Sharing the kinetic energy among the terms of the potential −1/√r + ln r

In the continuum in three dimensions, H = −∇² + V(r) (ħ = 1, mass ½), with V(r) = −1/√r + ln r. Bound the lowest level E for ℓ = 0, ℓ = 2 and ℓ = 4 by splitting H into two one-term problems. Errors, in brackets, are relative to the kinetic energy.

Bounds are rounded outwards (lower ones down, upper ones up), and the scaled levels ε are rounded down. Errors come from the printed numbers.

Give each term a share x of T = −∇². The lowest level of a sum is at least the sum of the lowest levels, which by scaling are ε/x^(1/3) for −1/√r and [ε − ½ ln(1/x)] for ln r. Each ε is the level for coefficients of unit size. It depends on λ, where the centrifugal term is (λ² − ¼)/r². Validated node counts bound ε from below. The best shares make ⟨T⟩ equal in the pieces' own ground states. Next, λ²/r² can have its own shares y, so that a piece's kinetic part is proportional to x(−d²/dr² − 1/(4r²)) + yλ²/r², and its own λ is λ√(y/x). The best y make the pieces agree on ⟨1/r²⟩ too. Moments are uncertified, as is a piece's slack, which is its energy in the true state minus its lowest level. Errors are measured from the middle of the true level's interval.

For ℓ = 0, λ = 0.5, and the true level has 0.213104 < E < 0.213105, ⟨T⟩ ≈ 0.717 and ⟨1/r²⟩ ≈ 1.20. With ε = −0.438042 and 1.04433, equal shares give −0.5519 + 0.6978, or E ≥ 0.145 (9.5%), and ⟨T⟩ ≈ 0.368 and 1.00. Shares 0.303 and 0.697 give −0.65218 + 0.86385, or E ≥ 0.2116 (0.21%), with ⟨T⟩ ≈ 0.717 and 0.717, and ⟨1/r²⟩ ≈ 1.27 and 1.17. With both kinds of share:
term | x | y | own λ | ε | level | ⟨1/r²⟩ | share of slack
−1/√r | 0.28 | 0.338 | 0.54935 | −0.425709 | −0.650719 | 1.20 | 72%
ln r | 0.72 | 0.662 | 0.47944 | 1.02747 | 0.863218 | 1.20 | 28%
This sums to E ≥ 0.21249 (0.086%), so y removes 59% of the error. The radial function exp(−½(r/b)²) has ⟨H⟩ ≈ 1.5/b² − 1.02277/√b + 0.018245 + ln b. At b = 1.45 that is 0.7134 − 0.8494 + 0.3898, so E ≤ 0.254 (5.7%). The radial function exp(−½(r/b)^1.4) has ⟨H⟩ ≈ 0.7161313/b² − 0.867734/√b + 0.3650141 + ln b. At b = 0.999 that is 0.717566 − 0.868168 + 0.364014, so E ≤ 0.21342 (0.044%).

For ℓ = 2, λ = 2.5, and the true level has 1.5233620 < E < 1.5233621, ⟨T⟩ ≈ 0.626 and ⟨1/r²⟩ ≈ 0.0783. With ε = −0.221506 and 2.0133, equal shares give −0.2791 + 1.6667, or E ≥ 1.387 (22%), and ⟨T⟩ ≈ 0.186 and 1.00. Shares 0.201 and 0.799 give −0.378141 + 1.901103, or E ≥ 1.52296 (0.064%), with ⟨T⟩ ≈ 0.627 and 0.626, and ⟨1/r²⟩ ≈ 0.0804 and 0.0778. With both kinds of share:
term | x | y | own λ | ε | level | ⟨1/r²⟩
−1/√r | 0.17 | 0.21 | 2.7786 | −0.209221 | −0.3776785 | 0.0785
ln r | 0.83 | 0.79 | 2.4390 | 1.99416 | 1.9009952 | 0.0783
This sums to E ≥ 1.523316 (0.0074%), so y removes 89% of the error. The radial function r² exp(−½(r/b)^1.4) has ⟨H⟩ ≈ 1.19960756/b² − 0.5925035/√b + 1.07579833 + ln b. At b = 1.38 that is 0.62991365 − 0.50437247 + 1.39788183, so E ≤ 1.523424 (0.0099%).

For ℓ = 4, λ = 4.5, and the true level has 2.1169618 < E < 2.1169619, ⟨T⟩ ≈ 0.597 and ⟨1/r²⟩ ≈ 0.0255. With ε = −0.159171 and 2.49711, equal shares give −0.200543 + 2.150536, or E ≥ 1.949 (28%), and ⟨T⟩ ≈ 0.134 and 1.00. Shares 0.163 and 0.837 give −0.291386 + 2.408144, or E ≥ 2.11675 (0.035%), with ⟨T⟩ ≈ 0.596 and 0.597, and ⟨1/r²⟩ ≈ 0.0259 and 0.0255. With both kinds of share:
term | x | y | own λ | ε | level | ⟨1/r²⟩
−1/√r | 0.13 | 0.168 | 5.1156 | −0.147559 | −0.2912849 | 0.0255
ln r | 0.87 | 0.832 | 4.4006 | 2.47786 | 2.4082290 | 0.0255
This sums to E ≥ 2.116944 (0.0030%), so y removes 92% of the error. The radial function r⁴ exp(−½(r/b)^1.4) has ⟨H⟩ ≈ 1.5668685/b² − 0.4944963/√b + 1.42602784 + ln b. At b = 1.62 that is 0.5970388 − 0.3885130 + 1.9084540, so E ≤ 2.116980 (0.0030%).